Onsager's lower bound for Au⁶⁰⁺

Au⁶⁰⁺ (potassium-like gold) has 19 electrons and a fixed nucleus, with H = Σᵢ(−½∇ᵢ² − 79/rᵢ) + W (continuum, nonrelativistic, atomic units), where W sums 1/rᵢⱼ over 171 pairs. Bound its lowest energy E by replacing W with a one-electron potential.

Bounds are rounded outwards (lower ones down, upper ones up). Gaps and percentages come from the printed numbers.

The Hartree–Fock determinant [Ar] 3d ²D gives E ≤ −14119. Its repulsion, 1417, is a spherical Hartree energy of 1596 less X = 179 for exchange and self-interaction. Dropping W leaves hydrogenic shells with 2, 8 and 9 electrons, so E ≥ −79²(2/2 + 8/8 + 9/18) ≥ −15603.

Smear each electron into a unit cloud ∝ exp(−|x − xᵢ|²/s²). By Newton's theorem two clouds repel by at most 1/rᵢⱼ, and the 19 clouds minus any screening charge σ have positive Coulomb energy, a square that we drop. If σ is a sum of Gaussians with charges q and radii a,

W ≥ Σᵢu(rᵢ) − D,  u(r) = Σq erf(r/√(a² + s²))/r − 1/(√(2π)s),  D = ΣΣqq′/√(π(a² + a′²)).

The electrons are now independent, so E is at least the sum of the 19 lowest levels of −½∇² − 79/r + u, less D. One Gaussian, with q = 17.1, a = 0.085 and s = 0.034, makes u = 17.1 erf(r/√0.008381)/r − 1/(0.034√(2π)) and D = 17.1²/(0.085√(2π)) ≤ 1372.41. Sturm counts bound the levels from below, per electron: 1s² −2925.35, 2s² −623.24, 2p⁶ −613.07, 3s² −256.31, 3p⁶ −250.19, 3d −236.14, so E ≥ −13025.50 − 1372.41 ≥ −14398.

Mean radii run from 0.019 to 0.19, so let each electron take, at each r, the allowed s that makes u largest. Each row refits the parameters (the first four rows start from the later ones), and its gap is measured from −14119.

Gaussians in σ | total charge | allowed widths | E ≥ | gap | gap/X | seconds
1 | 17.1 | 0.034 | −14398 | 279 | 1.56 | 0.6
3 | 19 | 0.031 | −14367 | 248 | 1.39 | 0.5
3 | 19.05 | 0.022, 0.059 | −14309 | 190 | 1.06 | 0.6
3 | 19.1 | 0.017, 0.031, 0.068 | −14295 | 176 | 0.983 | 0.5
1 | 16.2 | all | −14340 | 221 | 1.23 | 0.4
2 | 18.4 | all | −14285 | 166 | 0.927 | 0.5
3 | 18.8 | all | −14281 | 162 | 0.905 | 1

Of the first row's gap, more Gaussians alone remove 11%, free widths alone 21%, and both 42%.

With the single width 0.031, (q, a) = (1.3, 0.034), (6.4, 0.055), (11.3, 0.15) gives D ≤ 1420.28 and, per electron, the lower bounds 1s² −2910.76, 2s² −622.33, 2p⁶ −610.13, 3s² −252.47, 3p⁶ −246.58, 3d −234.74, so E ≥ −12946.12 − 1420.28 ≥ −14367.

The last row's (q, a) = (1.8, 0.019), (6.6, 0.055), (10.4, 0.16) gives D ≤ 1472.94 (the unrounded sum of self-energies near 68.0, 316, 270 and cross terms near 230, 131, 458). At a few radii, with one term for each Gaussian and the smeared electron's self-energy last, adding the terms as rounded:

r | best s | u(r) | screened charge 79 − ru
0.01 | 0.013 | 83 + 130 + 73 − 31 = 255 | 76.5
0.02 | 0.015 | 68 + 125 + 73 − 27 = 239 | 74.2
0.05 | 0.025 | 35.1 + 100.1 + 70.2 − 16.0 = 189.4 | 69.5
0.1 | 0.044 | 17.9 + 63.1 + 63.0 − 9.1 = 134.9 | 65.5
0.2 | 0.082 | 9.0 + 32.9 + 46.0 − 4.9 = 83.0 | 62.4
0.5 | 0.23 | 3.59 + 13.16 + 20.56 − 1.73 = 35.58 | 61.2

Its lowest levels, beside those of the bare nucleus:

subshell | electrons | −79²/2n² | level ≥ | running sum
1s | 2 | −3121 | −2880.07 | −5760.14
2s | 2 | −780 | −619.06 | −6998.26
2p | 6 | −780 | −605.05 | −10628.56
3s | 2 | −347 | −247.66 | −11123.88
3p | 6 | −347 | −241.88 | −12575.16
3d | 1 | −347 | −232.23 | −12807.39

So E ≥ −12807.39 − 1472.94 ≥ −14281, and the gap of 162 is 1.1% of the upper bound's size and 11% of the repulsion. Deleting each Gaussian in turn, without refitting, costs 63, 328 and 277.

Evaluating each step in the determinant splits the gap (uncertified):

source | first row | last row
smearing | 139.2 | 73.6
square: clouds about their spherical mean | 107.1 | 86.2
square: that mean minus σ | 29.4 | 0.1
the rest: orbital relaxation, mesh and rounding | 3.3 | 2.1

The hole energy, u minus the potential of σ, stands in for exchange. Per electron:

orbital | ⟨r⟩ | s there | exchange | hole energy | ratio
1s | 0.019 | 0.015 | −27.7 | −41.8 | 1.5
2s | 0.080 | 0.036 | −10.4 | −18.4 | 1.8
2p | 0.067 | 0.031 | −10.4 | −20.9 | 2.0
3s | 0.19 | 0.078 | −4.75 | −8.90 | 1.9
3p | 0.18 | 0.074 | −4.35 | −9.53 | 2.2
3d | 0.15 | 0.063 | −4.70 | −10.1 | 2.1

Summed over the determinant's electrons, hole energies overshoot exchange by 28, 79 and 45 in shells n = 1, 2 and 3. The gap is 71% of the 3d orbital's binding energy, 228.